Weighted cluster bounds for the Hubbard model of poly(2,5-thienylene ketone)

An infinite chain of C5H2OS units is modelled by one π orbital on each of the sites A, B, C, D, F (carbon); E (sulfur); G (carbonyl oxygen). Each cell's bonds, with the far end's cell offset in brackets, are of five types:
  α: A–B, C–D, with t = 2.6
  β: F–G, with t = 2.6
  γ: B–C, with t = 2.2
  δ: D–F, F–A(1), with t = 2.2
  ζ: A–E, D–E, with t = 1.7
Coordination numbers are 3 for A, D and F, 2 for B, C and E, and 1 for G.

  H = −Σ_bonds t T_ij + Σ_sites [(U/2) q_i² + ε q_i],

with T_ij = Σ_σ (c†_iσ c_jσ + h.c.) and q_i = n_i − Z_i. Here U = 4; ε = 0, Z = 1 on A, B, C, D and F; ε = 0, Z = 2 on E; ε = −2.4, Z = 1 on G. Energies are in eV. There are n = 8/7 electrons per site, or 8 per cell, and e is the ground-state energy per site. How well do clusters of 2 to 7 sites, and stars, bound e from below?

Bounds are rounded outwards (lower ones down, upper ones up), and levels are rounded down unless marked “about”. Unless stated otherwise, gaps and percentages come from the printed numbers.

Single bonds. Sharing each site's terms equally among its bonds writes H − μ Σ q_i, with μ = 2.5, as a sum of two-site operators h.
  α, 2 per cell (1 = A, 2 = B): h = −2.6 T_12 + (2/3) q_1² + q_2² − (5/6) q_1 − 1.25 q_2. With N = 0 to 4 electrons the lowest levels are 3.75, −0.7520, −4.4450, −2.8087 and −5/12.
  β, 1 per cell (1 = F, 2 = G): h = −2.6 T_12 + (2/3) q_1² + 2 q_2² − (5/6) q_1 − 4.9 q_2. The levels are 8.4, 4.2 − 0.1√1405 ≥ 0.4516, −4.9573, −4.4707 and −46/15.
  γ, 1 per cell (1 = B, 2 = C): h = −2.2 T_12 + (q_1² + q_2²) − 1.25(q_1 + q_2). The levels are 4.5, 0.05, 1 − 0.2√509 ≥ −3.5123, −2.45 and −0.5.
  δ, 2 per cell (1 = D, 2 = F): h = −2.2 T_12 + (2/3)(q_1² + q_2²) − (5/6)(q_1 + q_2). The levels are 3, −0.7, 2/3 − (2/15)√1114 ≥ −3.7836, −71/30 and −1/3.
  ζ, 2 per cell (1 = A, 2 = E): h = −1.7 T_12 + (2/3) q_1² + q_2² − (5/6) q_1 − 1.25 q_2. The levels are 8, 2.9385, −0.9274, −0.9521 and −1/6.
A cell has ⟨Σ q_i⟩ = 0, so e ≥ [2 × (−4.445) − 4.9573 − 3.5123 + 2 × (−3.7836) + 2 × (−0.9521)]/7 = −3.8330.

Stars. Give each site its own terms and half of each of its bonds. Its neighbours then enter through a single orbital 2, with hopping ½√(Σt²).
  A and D: Σt² = 2.6² + 2.2² + 1.7², so h = −√3.6225 T_12 + 2 q_1², with lowest level 1 − 0.1√1549 ≥ −2.9358 at N = 2.
  B and C: Σt² = 2.6² + 2.2², so h = −√2.9 T_12 + 2 q_1², with lowest level 1 − 0.6√35 ≥ −2.5497 at N = 2.
  E: Σt² = 2 × 1.7², so h = −√1.445 T_12 + 2 q_1², with lowest level −1.0560 at N = 2.
  F: Σt² = 2.6² + 2 × 2.2², so h = −√4.11 T_12 + 2 q_1², with lowest level 1 − 0.4√109 ≥ −3.1762 at N = 2.
  G: Σt² = 2.6², so h = −1.3 T_12 + 2 q_1² − 2.4 q_1, with lowest level −2.2918 at N = 2.
So e ≥ [2 × (−2.9358) + 2 × (−2.5497) − 1.0560 − 3.1762 − 2.2918]/7 ≥ −2.4993.

Upper bounds come from trial states. Uncorrelated sites, filled at random so as to minimize just the on-site terms, have energy 0. A Hartree–Fock state with no appreciable local spins and about equal densities on equivalent sites gives e ≤ −2.0622. Matrix-product states of bond dimension 16, 40 and 100 give e ≤ −2.1465, −2.1554 and −2.1557. A gap is the distance from a lower bound to −2.1557, relative to the energy 2.1557 gained over the uncorrelated sites.

Anderson's clusters. Averaging a ground state over the lattice's symmetries keeps its energy and gives equivalent terms equal means. The equivalent sites are A ~ D and B ~ C. So if a cluster operator h has the same total coefficient, for each type of term, as one cell of H − μ Σ q_i, then 7e = ⟨h⟩, which is at least the lowest level λ of h over all sectors of particle number and Sᶻ. Each bound has its own best μ, and a cluster's means refer to a mixture of the lowest states of h with the right density. Several clusters (I, II, …) may share h, and then their λ add. In equal sharing, each of them counts once for every symmetric copy that it has per cell. The table gives the lower bound on e when each total is shared equally, and when the shares are optimized. Sites are named by position, so B1 is site B of cell 1.
row | sites | shape | bonds | largest sector | equal weights | optimized | gap | seconds
(a) | A0 B0 C0; D0 F0 G0; A0 B0 E0 | path; path; path | 1α 1γ; 1β 1δ; 1α 1ζ | 9 | −2.8535 | −2.7873 | 29% | 0.4
(b) | A0 B0 C0; D0 F0 G0; A0 D0 E0 | path; path; path | 1α 1γ; 1β 1δ; 2ζ | 9 | −2.9711 | −2.8579 | 33% | 0.3
(c) | C0 D0 E0 F0; D0 F0 G0 A1; A0 B0 C0 D0 | star; star; path | 1α 1δ 1ζ; 1β 2δ; 2α 1γ | 36 | −2.4938 | −2.4127 | 12% | 0.4
(d) | C0 D0 E0 F0 G0; A0 B0 C0 D0 E0; C0 D0 F0 G0 A1 | tree; 5-ring; tree | 1α 1β 1δ 1ζ; 2α 1γ 2ζ; 1α 1β 2δ | 100 | −2.5373 | −2.2962 | 6.5% | 2
(e) | B0 C0 D0 E0 F0; C0 D0 F0 G0 A1; A0 B0 C0 D0 E0 | tree; tree; 5-ring | 1α 1γ 1δ 1ζ; 1α 1β 2δ; 2α 1γ 2ζ | 100 | −2.5313 | −2.2929 | 6.4% | 1
(f) | B0 C0 D0 E0 F0 G0; A0 C0 D0 E0 F0 A1 | tree; tree | 1α 1β 1γ 1δ 1ζ; 1α 2δ 2ζ | 400 | −2.6132 | −2.2945 | 6.4% | 3
(g) | B0 C0 D0 E0 F0 G0; A0 D0 E0 F0 G0 A1 | tree; tree | 1α 1β 1γ 1δ 1ζ; 1β 2δ 2ζ | 400 | −2.5177 | −2.2844 | 6.0% | 3
(h) | A0 B0 C0 D0 E0 F0 G0; A0 B0 C0 D0 E0 F0 A1 | 5-ring, two dangling sites; 5-ring, two dangling sites | 2α 1β 1γ 1δ 2ζ; 2α 1γ 2δ 2ζ | 1225 | −2.4742 | −2.2814 | 5.8% | 8
With equal weights (d), (e), (f) and (g) each lose to some smaller cluster. Optimized, (c) with 4 sites beats every equal-weight row.

Number the sites as listed, from 1. Row (b) has bonds α 12, γ 23 in I, β 23, δ 12 in II and ζ 13 23 in III. In its certificate, at μ = −0.29, h is the sum over rows of the coefficient times the average of the operators.
operators | equal share | mean at equal shares (uncertified) | optimized coefficient, rounded
q_i² on A and D, total 4:
  I: q_1² | 1/3 | 0.42 | 1.17
  II: q_1² | 1/3 | 0.44 | 1.9
  III: q_1², q_2² | 1/3 | 0.34 | 0.93
q_i² on B and C, total 4:
  I: q_2² | 1/2 | 0.43 | 4.03
  I: q_3² | 1/2 | 0.08 | −0.03
q_i on A and D, total 0.58:
  I: q_1 | 1/3 | 0.01 | −0.04
  II: q_1 | 1/3 | 0.14 | 0.83
  III: q_1, q_2 | 1/3 | −0.22 | −0.21
q_i on B and C, total 0.58:
  I: q_2 | 1/2 | −0.01 | 0.58
  I: q_3 | 1/2 | −0.003 | 0
The terms that leave no choice add −5.2 T_12 − 2.2 T_23 on I; −2.6 T_23 − 4.4 T_12 + 2 q_2² + 2 q_3² − 2.11 q_3 + 0.29 q_2 on II; −3.4(T_13 + T_23)/2 + 2 q_3² + 0.29 q_3 on III.
With 0, 1, 2, … electrons the lowest levels are about 4.63, −3.39, −8.988, −8.991, −8.988, −3.01, 5.71 on I; 6.89, −0.25, −6.24, −8.303, −8.302, −2.46, 4.91 on II; 8.56, 1.90, −2.26, −2.713, −2.713, −1.22, 0.72 on III. The proved minima give e ≥ [−8.9915 − 8.3033 − 2.7127]/7 ≥ −2.8583. A separate certificate, not shown, has less rounded coefficients, and its own minima over all particle numbers give −2.8579. Equal weights let ⟨q_1⟩ in II exceed ⟨q_1⟩ in III by 0.36, and the optimum brings both to about 0.02.

Reweighting (b) gains 0.1132, or 14% of its gap at equal weights. By the unrounded bounds of separate runs, reweighting only q_i² gives 72% of that gain and only q_i gives 21%.

The gap 0.7022 of (b) splits among the terms of H by the difference of their uncertified means:
term | coefficient per site | mean in the bound | in the best trial state | part of the gap
T_ij on α bonds | −26/35 | 1.8014 | 1.4337 | 0.2731
T_ij on β bonds | −13/35 | 0.8535 | 1.5476 | −0.2578
T_ij on γ bonds | −11/35 | 0.7511 | 1.0471 | −0.0930
T_ij on δ bonds | −22/35 | 1.7546 | 0.7421 | 0.6364
T_ij on ζ bonds | −17/35 | 1.2286 | 0.8062 | 0.2052
q_i² on E | 2/7 | 0.6257 | 0.3078 | −0.0908
q_i² on G | 2/7 | 0.5683 | 0.4440 | −0.0355
q_i on G | −12/35 | 0.5346 | 0.3253 | 0.0718
Three smaller terms, not listed, make up −0.0072.

Result: −2.2814 ≤ e ≤ −2.1557 eV, a gap of 5.8%. The lower bound comes from row (h), by a separate certificate that is not shown. The best mean-field energy found, −2.0622, is too high by 0.0935 to 0.2192.